Bounds on the spin states of a square of two-orbital ions with nine electrons

The cluster has eight orbitals and nine electrons, with model parameters in eV:
- ions A, B, C and D: orbitals a and b at ε = 0, with b raised by 0.5; U = 2.5, J = 0.5
Each atom has Σ εᵢnᵢ + U Σ nᵢ↑nᵢ↓, plus Kanamori's (U − 5J/2)nᵢnⱼ − 2J Sᵢ·Sⱼ + J(c†ᵢ↑c†ᵢ↓cⱼ↓cⱼ↑ + h.c.) for each pair of its orbitals. The hopping −t Σσ (c†ᵢσ cⱼσ + h.c.) has t = 1.4 for A(a)–B(a), B(a)–C(a), C(a)–D(a) and A(a)–D(a); t = 0.7 for A(b)–B(b), B(b)–C(b), C(b)–D(b) and A(b)–D(b).

E(S) is this finite model's lowest energy with total spin S, measured from 10 eV, the rounded minimum without hopping. Which spin is lowest, and how much of the Hilbert space does a proof need?

Bounds are rounded outwards (lower ones down, upper ones up, after a tiny safety margin that can shift even round values). Unless stated otherwise, differences and percentages come from the printed numbers.

Write n(s) for an atom with n electrons and spin s. The atomic multiplets used below are
- A, B, C and D: 1(1/2) at 0 and 0.5; 2(1) at 1.5; 2(0) at 2.293 and 2.5; 3(1/2) at 5.5 and 6; 4(0) at 11

Sort the states of spin S into classes by the multiplet on each atom, merging classes that differ by a symmetry of the bond pattern. If a state's parts have lengths xₖ, then ⟨H⟩ ≥ Σ fₖxₖ² − 2Σ τₖₗxₖxₗ, where fₖ is class k's atomic energy and τₖₗ, for l < k, is the norm of the hopping between two classes. So this comparison matrix's lowest eigenvalue bounds E(S) from below. H also conserves the parity of the electron count in each of {A(a), B(a), C(a), D(a)} and {A(b), B(b), C(b), D(b)}, so each parity sector can have its own matrix, and E(S) is at least the least of their bounds. Numerically a lowest state lies in (odd, even) for S = 1/2 and 7/2. There the matrix has 118 classes for S = 1/2 and one class for S = 7/2, of which the table lists the main ones. Hopping within a class lowers f by the amount shown.

class | A B C D | f | τ to earlier rows, S = 1/2 | τ to earlier rows, S = 7/2 | x² at the bound, S = 1/2 | true weight
1 | 3(1/2) 2(1) 2(1) 2(1) | 0 | 1.98 within | 2.80 within | 0.079 | 0.381
2 | 3(1/2) 2(1) 2(0) 2(1) | 1 | – | no such state | 0.024 | 0.001
3 | 3(1/2) 2(1) 2(1) 2(0) | 1 | 1.57 to 1, 1.71 to 2, 0.700 within | no such state | 0.066 | 0.062
4 | 3(1/2) 2(1) 2(1) 2(0) | 1.293 | 1.02 to 1, 0.457 to 3, 0.205 within | no such state | 0.037 | 0.067
5 | 3(1/2) 2(1) 2(0) 2(0) | 2 | 1.21 to 3, 0.700 within | no such state | 0.026 | 0.023
6 | 3(1/2) 2(1) 3(1/2) 1(1/2) | 5.5 + 1.5 + 5.5 + 0.5 − 10 = 3 | 3.13 to 1, 1.71 to 2, 1.40 to 3, 1.21 to 5 | no such state | 0.048 | 0.108
7 | 3(1/2) 3(1/2) 2(1) 1(1/2) | 5.5 + 5.5 + 1.5 + 0.5 − 10 = 3 | 2.21 to 1, 1.40 to 2, 0.990 to 3, 0.990 to 5, 1.71 to 6, 1.40 within | no such state | 0.052 | 0.073
8 | 3(1/2) 2(1) 3(1/2) 1(1/2) | 6 + 1.5 + 5.5 − 10 = 3 | 1.11 to 1, 0.700 to 2, 0.495 to 3, 1.29 to 4, 0.495 to 5 | no such state | 0.047 | 0.042
9 | 3(1/2) 3(1/2) 1(1/2) 2(1) | 3 | 0.647 to 4, 0.700 to 8 | no such state | 0.023 | 0.004
10 | 3(1/2) 3(1/2) 2(1) 1(1/2) | 6 + 5.5 + 1.5 − 10 = 3 | 1.11 to 1, 0.700 to 2, 0.495 to 3, 0.495 to 5, 1.40 to 8, 0.700 to 9 | no such state | 0.038 | 0.041
11 | 3(1/2) 2(0) 3(1/2) 1(1/2) | 5.5 + 2.5 + 5.5 + 0.5 − 10 = 4 | 2.32 to 3, 1.21 to 5, 1.71 to 7 | no such state | 0.020 | 0.001
12 | 3(1/2) 3(1/2) 2(0) 1(1/2) | 4 | 1.71 to 3, 0.990 to 5, 1.71 to 6, 1.21 to 7, 0.990 to 11, 0.700 within | no such state | 0.023 | 0.019
13 | 3(1/2) 2(0) 3(1/2) 1(1/2) | 6 + 2.5 + 5.5 − 10 = 4 | 0.857 to 3, 0.495 to 5, 0.606 to 9, 1.21 to 10 | no such state | 0.019 | 0.004
14 | 4(0) 2(1) 2(1) 1(1/2) | 4 | 1.11 to 1, 0.495 to 3, 1.29 to 4, 0.700 to 9, 1.40 to 10 | no such state | 0.017 | 0.031
the rest | … | … | … | … | 0.481 | 0.143

With their entries unrounded, the whole matrices' lowest eigenvalues are at least −10.649 and −2.801. Next, keep all states below a cut in f. Alone they give an upper bound. Keeping their coupling to the rest, whose own block is replaced by floors from its comparison matrix, gives a lower bound. For S = 1/2 the cuts keep 56, 340, 1620 and 2280 of 2352 states. The last row is a verified diagonalization, and the others took 45 s in all.

method | E(1/2) | E(3/2) | E(5/2) | E(7/2)
classes by charge alone | ≥ −9.586 | ≥ −9.125 | ≥ −6.625 | ≥ −2.801
classes by multiplet | ≥ −10.649 | ≥ −9.712 | ≥ −6.588 | ≥ −2.801
classes by multiplet and parity | ≥ −10.649 | ≥ −9.712 | ≥ −6.588 | ≥ −2.801
cut at 1 eV | [−10.649, −1.979] | [−9.712, −2.265] | [−6.050, −2.523] | [−2.801, −2.799]
cut at 3 eV | [−10.088, −3.158] | [−8.534, −3.225] | [−5.040, −2.792] | [−2.801, −2.799]
cut at 6 eV | [−6.007, −5.402] | [−5.551, −5.224] | [−4.574, −4.573] | [−2.801, −2.799]
cut at 10 eV | [−5.731, −5.727] | [−5.525, −5.524] | [−4.574, −4.573] | [−2.801, −2.799]
all states | [−5.7306, −5.7305] | [−5.5243, −5.5242] | [−4.5731, −4.5730] | [−2.8001, −2.7999]

For S = 1/2 the multiplet bound in the sector shown misses the last row's upper end by 4.9185 eV, or 86% of |E(1/2)|, which measures the gain from hopping. Making the true state's couplings between classes all negative accounts for 7% of the unrounded slack; that part is interference around loops of classes. Finer classes needn't help: for S = 1/2 and 3/2, splitting the charge classes by multiplet lowers the bound. The ground state is a doublet, and the quartet is 206.2 to 206.4 meV higher. Given its upper bound, the rows down to the cut at 6 eV already exclude the other spins shown.

With every hopping scaled, the bound by multiplet and parity and a numerical eigenvector give these brackets.

factor | E(1/2) | E(3/2) | E(5/2) | E(7/2) | width/|E(1/2)|
0.25 | [−1.256, −0.789] | [−1.265, −0.780] | [−1.087, −0.747] | [−0.70001, −0.69999] | 59%
0.5 | [−3.967, −2.177] | [−3.762, −2.032] | [−2.777, −1.723] | [−1.40001, −1.39999] | 82%
1.5 | [−17.680, −9.640] | [−15.939, −9.448] | [−10.528, −7.963] | [−4.20001, −4.19999] | 83%
2 | [−24.831, −13.674] | [−22.243, −13.505] | [−14.503, −11.409] | [−5.60001, −5.59999] | 82%